Lower bounds from spin-reflection positivity for a C₁₂H₁₂ non-Kekulé diradical with one square in the extended Hubbard model

The molecule is C₁₂H₁₂, with the SMILES [CH2]C(=C)C=C([CH2])C1=CC(C=C)=C1. Its 12 carbons, numbered in that order, have one π orbital each, and the 12 bonds are 1–2–3, 4–5–6, 7–8–9–10–11, 2–4, 5–7, 7–12 and 9–12. The Hamiltonian is H = −t Σ hᵢⱼ + U Σ nᵢ↑nᵢ↓ + V Σ (nᵢ − 1)(nⱼ − 1), where hᵢⱼ = Σσ (c†ᵢσ cⱼσ + h.c.) hops along a bond. Here t = 1, U = 3 and V = 0.5 on the bonds, so energies are in units of t.

E(M) is the lowest energy of this finite lattice model with 12 π electrons and Sᶻ = M, that is, with total spin at least M. We certify these energies and the spin gap.

Bounds are rounded outwards (lower ones down, upper ones up), unless marked ≈. Differences and percentages come from the printed numbers, and errors marked < are rounded up.

Atoms 1, 3, 4, 6, 7, 9 and 11 form one sublattice, against five in the other, and we start from half the difference, M = 1. Exchange particles and holes for the down spins, with a sign on one sublattice. A state becomes a 792×792 matrix W, indexed by the occupations a of seven up electrons and b of seven down holes. H acts as L(W) = TW + WT + D∘W, where T is the spinless hopping, ∘ multiplies entries, and D(a, b) = ½Σᵢⱼ Vᵢⱼ(aᵢ − bᵢ)(aⱼ − bⱼ) with Vᵢᵢ = 3. Moving one electron from atom 1 to 2 costs D = 3 − 0.5 = 2.5. The matrix V has no eigenvalue below 1.82, so the cross term −a·Vb is minus a Gram matrix.

Replacing a Hermitian W by |W| can't raise that term and changes no other, so some lowest state has W₀ ⪰ 0 (Lieb). If W ≻ 0 and L(W) ⪰ eW, then E(1) tr(W₀W) = tr(W₀L(W)) ≥ e tr(W₀W). This matrix form of Barta's bound needs only 792×792 factorizations for 627,264 amplitudes. The Hückel levels are ±2.348, ±1.890, ±1.414, ±0.956 and 0 (four times). W = 1 has L(W) = 2T, so the lowest seven give e ≈ 2×(−6.608) = −13.216. The best determinant found gives −7.44011 and a converged Lanczos vector −8.12149. Errors below are measured from the latter, as shares of the correlation energy between the two, 0.68138.

The matrix exp(−βT) is a projected spin-density-wave state, and multiplying its entries by exp(−gD), a Jastrow factor, keeps it positive. With tr W² = 1 and δ = 10⁻⁷ added to the diagonal, the largest e and the Rayleigh quotient bracket E(1) (a dash is below −100):

β | g = 0 | g = 0.05 | g = 0.1 | g = 0.2 | g = 0.3
0.3 | [−9.9, −5.5] | [−10.2, −5.1] | [−10.5, −4.7] | [−10.9, −3.9] | [−11.4, −3.1]
0.5 | [−9.9, −7.0] | [−9.2, −6.7] | [−9.4, −6.4] | [−10.0, −5.6] | [−10.5, −4.7]
0.7 | [−31, −7.44] | [−11.7, −7.44] | [−8.90, −7.30] | [−9.4, −6.7] | [−10.0, −5.8]
1.5 | [–, −7.13] | [−46, −7.57] | [−19, −7.84] | [−8.98, −7.91] | [−9.3, −7.44]
3 | [–, −6.7] | [−60, −7.24] | [−30, −7.63] | [−15.4, −7.94] | [−12.4, −7.68]
10 | [–, −6.6] | [−88, −7.15] | [−90, −7.55] | [–, −7.89] | [–, −7.67]

The best lower bound here, at β = 0.7 and g = 0.1, errs by 114%, and the best upper bound, at β = 3 and g = 0.2, by 27%. The latter state's own lower bound is worse than that of W = 1. Lanczos vectors grown from W = 1 needn't be positive, so δ is tuned for their lower bounds.

steps | least eigenvalue of W | δ | E(1) ≥ | error | E(1) ≤ | error
4 | −0.02 | 0.03 | −9.63 | 221% | −6.846 | 187%
8 | −0.007 | 0.03 | −9.40 | 188% | −7.955 | 24%
12 | −0.006 | 0.1 | −10.59 | 362% | −8.067 | 8.0%
16 | −0.007 | 0.3 | −11.16 | 446% | −8.086 | 5.2%
24 | −6×10⁻⁴ | 0.003 | −10.43 | 339% | −8.1192 | 0.34%
32 | −2×10⁻⁴ | 0.001 | −10.23 | 309% | −8.12110 | 0.057%
48 | −2×10⁻⁶ | 3×10⁻⁵ | −8.89 | 113% | −8.12149 | <0.002%

After 113 Lanczos steps, W's eigenvalues begin 0.725, 0.469, 0.188, 0.185 and 0.146, and four of the 792 are below 10⁻⁷. With δ = 10⁻⁹ it proves −8.12151 ≤ E(1) ≤ −8.12149, in 12 s. Other sectors go the same way.

M | size of W | free electrons | E(M) ≥ | E(M) ≤ | E(M) − E(M − 1)
0 | 924 | −13.216 | −8.1216 | −8.1214 | –
1 | 792 | −13.216 | −8.1216 | −8.1214 | [−0.0002, 0.0002]
2 | 495 | −13.216 | −7.9682 | −7.9681 | [0.1532, 0.1535]
3 | 220 | −11.304 | −6.8358 | −6.8357 | [1.1323, 1.1325]
4 | 66 | −8.476 | −5.0496 | −5.0495 | [1.7861, 1.7863]
5 | 12 | −4.696 | −2.7948 | −2.7947 | [2.2547, 2.2549]
6 | 1 | 0.000 | 0.0000 | 0.0000 | [2.7947, 2.7948]

So E(1) belongs to a triplet, no state lies more than 0.0002 below it, and the lowest state of higher spin is 0.1532 to 0.1535 above it, against 0.000 for free electrons.